Density-matrix conditions for a 10-site piece of the triangular lattice in the attractive Hubbard model

The sites, with one orbital each, lie on a triangular grid:

   1
 2   3   4   5   6
       7       8
         9  10

The 13 nearest-neighbour bonds are 1–2–3–4–5–6, 9–10, 1–3, 3–7, 4–7, 5–8, 6–8, 7–9 and 8–10. The Hamiltonian is H = −t Σ hᵢⱼ + Σ εᵢnᵢ + U Σ nᵢ↑nᵢ↓, where hᵢⱼ = Σσ (c†ᵢσ cⱼσ + h.c.) hops along a bond. Here t = 1 and U = −2, so energies are in units of t. The site energy εᵢ is 3 on site 6, and 0 elsewhere.

We bound E₀, the lowest energy of this finite lattice model with nine electrons and any spin, by minimizing ⟨H⟩ under conditions that every two-electron density matrix obeys. The dual solutions are verified in interval arithmetic.

Bounds are rounded outwards (lower ones down, upper ones up). Gaps, gains and their percentages come from the printed numbers.

The one-electron levels are −2.755, −1.901, −1.174, −1, 0.710, 0.919, 1, 1.720, 2 and 3.480, so nine free electrons leave an open shell, with one in the orbital at 0.710. The best determinant found gives E₀ ≤ −17.3882 and a Lanczos vector of spin 1/2 over 52,920 determinants gives E₀ ≤ −17.8549, a correlation energy of 0.4667.

Averaged over spin rotations and the symmetry (1↔2), the one- and two-electron density matrices have 1883 distinct entries, which fix ⟨H⟩ and are tied by ⟨Σnᵢ⟩ = 9 and ⟨c†c(Σnᵢ − 9)⟩ = 0. Condition D asks for ⟨A†A⟩ ≥ 0 for every combination A of products cc, which gives blocks of 55 singlet and 45 triplet pairs. Alone, it lets all 36 electron pairs take the ground state of two electrons with the one-body terms divided by 8. That energy is at least −2.1004 for a singlet and −0.5820 for a triplet, so E₀ ≥ 36×(−2.1004) = −75.6144. This puts 4.92 electrons in one orbital.

Q does the same for c†c†, and G for c†c less a constant, with 100 charge and 100 spin operators. T1 and T2 ask for ⟨A†A + AA†⟩ ≥ 0 with A made of ccc or of c†cc, in which three-electron terms cancel. Here their terms lie on at most two sites or on one of the 17 connected triples. Symmetry splits the blocks further.

conditions | largest block | seconds | E₀ ≥ | gap/correlation energy
DQ | 46 | 3.1 | −72.107 | 11625%
DG | 82 | 5.1 | −18.392 | 115%
DQG | 82 | 6.2 | −18.2234 | 79%
DQG + T1 | 102 | 7.2 | −18.2075 | 76%
DQG + T2 terms within a bond | 82 | 4.8 | −18.2231 | 79%
DQG + T2 terms on any two sites | 228 | 6.4 | −18.2130 | 77%
DQG + T1 + T2 | 315 | 14 | −18.1369 | 60%

The optima found violate the missing conditions by these lowest eigenvalues, for A with a unit vector of coefficients over distinct products of spin orbitals.

optimum | Q (singlet, triplet) | G (charge, spin) | T1 (spin ½, 3/2) | T2 (spin ½, 3/2)
D | −2.3, −2.3 | −9.8, −17 | −2.9, −2.8 | −17, −17
DQ | imposed | −3.5, −3.5 | −0.50, −0.50 | −3.5, −3.5
DG | −0.11, −0.032 | imposed | −0.033, −0.015 | −0.044, −0.014
DQG | imposed | imposed | −0.015, −0.0019 | −0.011, −0.0095
DQG + T1 | imposed | imposed | imposed | −0.010, −0.0088

A most violated T2 operator at the DQG optimum has 14%, 55% and 31% of its weight on one, two and three sites. Of the 0.0865 that T1 and T2 gain together, T1 alone brings 18% and T2 within bonds 0.3%. Taking one block out of DQG lowers its unrounded bound by 53.877 for G's spin block, 0.070 for Q's singlets, 0.034 for D's triplets, 0.033 for G's charge block, 0.021 for Q's triplets and 0.017 for D's singlets. Some of the uncertified optimal moments compare with the symmetry-averaged trial state's as follows.

moment | DQ | DQG | all five | trial state
⟨n₁⟩ | 1.000 | 0.879 | 0.887 | 0.813
⟨n₃⟩ | 1.000 | 0.797 | 0.786 | 0.844
⟨n₄⟩ | 0.999 | 0.949 | 0.960 | 0.883
⟨n₅⟩ | 0.996 | 1.152 | 1.134 | 1.286
⟨n₆⟩ | 0.012 | 0.109 | 0.111 | 0.108
⟨n₁↑n₁↓⟩ | 4.000 | 0.297 | 0.300 | 0.234
⟨n₃↑n₃↓⟩ | 4.000 | 0.238 | 0.217 | 0.213
⟨n₄↑n₄↓⟩ | 3.996 | 0.315 | 0.315 | 0.244
⟨n₅↑n₅↓⟩ | 3.972 | 0.421 | 0.405 | 0.441
⟨n₆↑n₆↓⟩ | 0.028 | 0.007 | 0.007 | 0.005
⟨h₁₂⟩ | 0.000 | 1.331 | 1.292 | 1.511
⟨h₁₃⟩ | 0.000 | 0.907 | 0.924 | 0.886
⟨h₃₄⟩ | 0.000 | 0.854 | 0.856 | 0.931
⟨h₃₇⟩ | 0.000 | 0.828 | 0.830 | 0.832
⟨h₄₅⟩ | 0.002 | 0.958 | 0.964 | 0.907
⟨S₁·S₂⟩ | 0.000 | −0.122 | −0.120 | −0.154
⟨S₁·S₃⟩ | 0.000 | −0.061 | −0.067 | −0.062
⟨S₃·S₄⟩ | 0.000 | −0.050 | −0.055 | −0.065
⟨S₃·S₇⟩ | 0.000 | −0.047 | −0.053 | −0.055
natural occupation 4 | 1.000 | 1.905 | 1.905 | 1.932
natural occupation 5 | 1.000 | 0.645 | 0.589 | 0.989
natural occupation 6 | 1.000 | 0.295 | 0.327 | 0.057

As U varies, the first three rungs give these lower bounds.

U | best determinant | trial spin | E₀ ≤ | DQ | DG | DQG | last gap/correlation energy
−4 | −22.318 | 1/2 | −23.755 | −144.059 | −25.157 | −24.895 | 79%
1 | −10.781 | 1/2 | −10.903 | −11.355 | −11.000 | −10.960 | 47%
2 | −8.645 | 1/2 | −9.140 | −10.390 | −9.482 | −9.367 | 46%
4 | −5.233 | 1/2 | −6.500 | −9.255 | −7.367 | −7.215 | 56%
8 | −2.940 | 1/2 | −3.997 | −8.217 | −5.352 | −5.202 | 114%
16 | −1.723 | 1/2 | −2.459 | −7.514 | −4.350 | −4.039 | 215%